Stability against breakup of ⁹Be π⁻ π⁻ π⁻

Four point charges move in continuous three-dimensional space, with H = Σ pᵢ²/2mᵢ + Σᵢ<ⱼ qᵢqⱼ/rᵢⱼ and ħ = 1. Particles 1 to 4 are ⁹Be, π⁻, π⁻, π⁻, with charges +4, −1, −1, −1 and masses 79.43, 1.321, 1.321, 1.321 in muon masses, so that energies are in muonic hartree. Only Coulomb forces act, and nothing decays. E is the bottom of the spectrum, at zero total momentum. No exclusion principle is imposed, as if identical particles were bosons or all had different internal states. Labels such as 12 name groups of particles. Is there a bound state, and by how much?

All bounds are rounded outwards (lower ones down, upper ones up). Percentages come from the printed numbers and, except the first trial function's, are rounded down.

By the HVZ theorem the continuum starts at the lowest breakup into two fragments. A trial energy proves binding only against lower bounds on those. A fragment with no attraction counts as 0, and a pair with attraction −g/r and ν = 1/mᵢ + 1/mⱼ has −g²/(2ν). Triples are bounded below by a verified local energy (Barta) or by their pairs. Upper bounds come from Gaussians or from their own breakups. Rounded outwards:
12 (⁹Be π⁻), 13, 14: g = 4, ν = 1/79.43 + 1/1.321, energy [−10.3952, −10.3951]
123 (⁹Be π⁻ π⁻), 124, 134: [−17.7637, −17.7358], at least 70% below its pair 12

The breakups, up to symmetry, are:
fragments | their charges | energy
123 + 4 | +2, −1 | [−17.7637, −17.7358]
12 + 34 | +3, −2 | [−10.3952, −10.3951]
234 + 1 | −3, +4 | 0
The lowest is 123 + 4. If the lowest breakup has oppositely charged fragments, their 1/r tail binds them. Here every breakup is of that type. So the system is bound whatever a trial function gives.

A first trial function is exp(−Σ aᵢⱼrᵢⱼ²), with a₁₂ = a₁₃ = a₁₄ = 5.2 and the rest zero. Its kinetic energy is (3/2)Σaν ≈ (3/2)(3 × 5.2 × 0.7696) ≈ 18.01. Each ⟨1/r⟩ is √(8/(πΩ)), where Ω is the pair's resistance in a network of conductances aᵢⱼ: Ω₁₂ = Ω₁₃ = Ω₁₄ = 0.1923, Ω₂₃ = Ω₂₄ = Ω₃₄ = 0.3846. The potential energy is −12 × 3.639 + 3 × 2.573 ≈ −35.95. The total, about −17.94, is 0.99% below −17.7637.

Sums of such Gaussians, symmetrized and with every aᵢⱼ locally optimized as a random search adds terms, under a growing cap on their widths, give in ball arithmetic the upper bounds U. Margins are relative, and rounded down.
Gaussians | U | margin below −17.7637 | below −17.7358 (no proof) | seconds
1 | −20.53 | 15.5% | 15.7% | 0.05
3 | −22.25 | 25.2% | 25.4% | 0.2
8 | −22.43 | 26.2% | 26.4% | 0.7
20 | −22.4559 | 26.4% | 26.6% | 2.5
60 | −22.4584 | 26.4% | 26.6% | 7.1
200 | −22.4585 | 26.4% | 26.6% | 28

U first passes −17.7637 with one Gaussian. The system is bound, by at least 4.69. A separate splitting of H into triples gives E ≥ −22.616, so the binding energy is at most 4.89.

In the last trial state (⟨1/r⟩ is rounded so as to raise the energy, and ⟨r⟩ is uncertified):
pairs | qᵢqⱼ | ⟨1/r⟩ | ⟨r⟩ | ⟨r⟩ of the pair alone
12, 13, 14 | −4 | 4.3835 | 0.358 | 0.289
23, 24, 34 | +1 | 2.5619 | 0.535 | –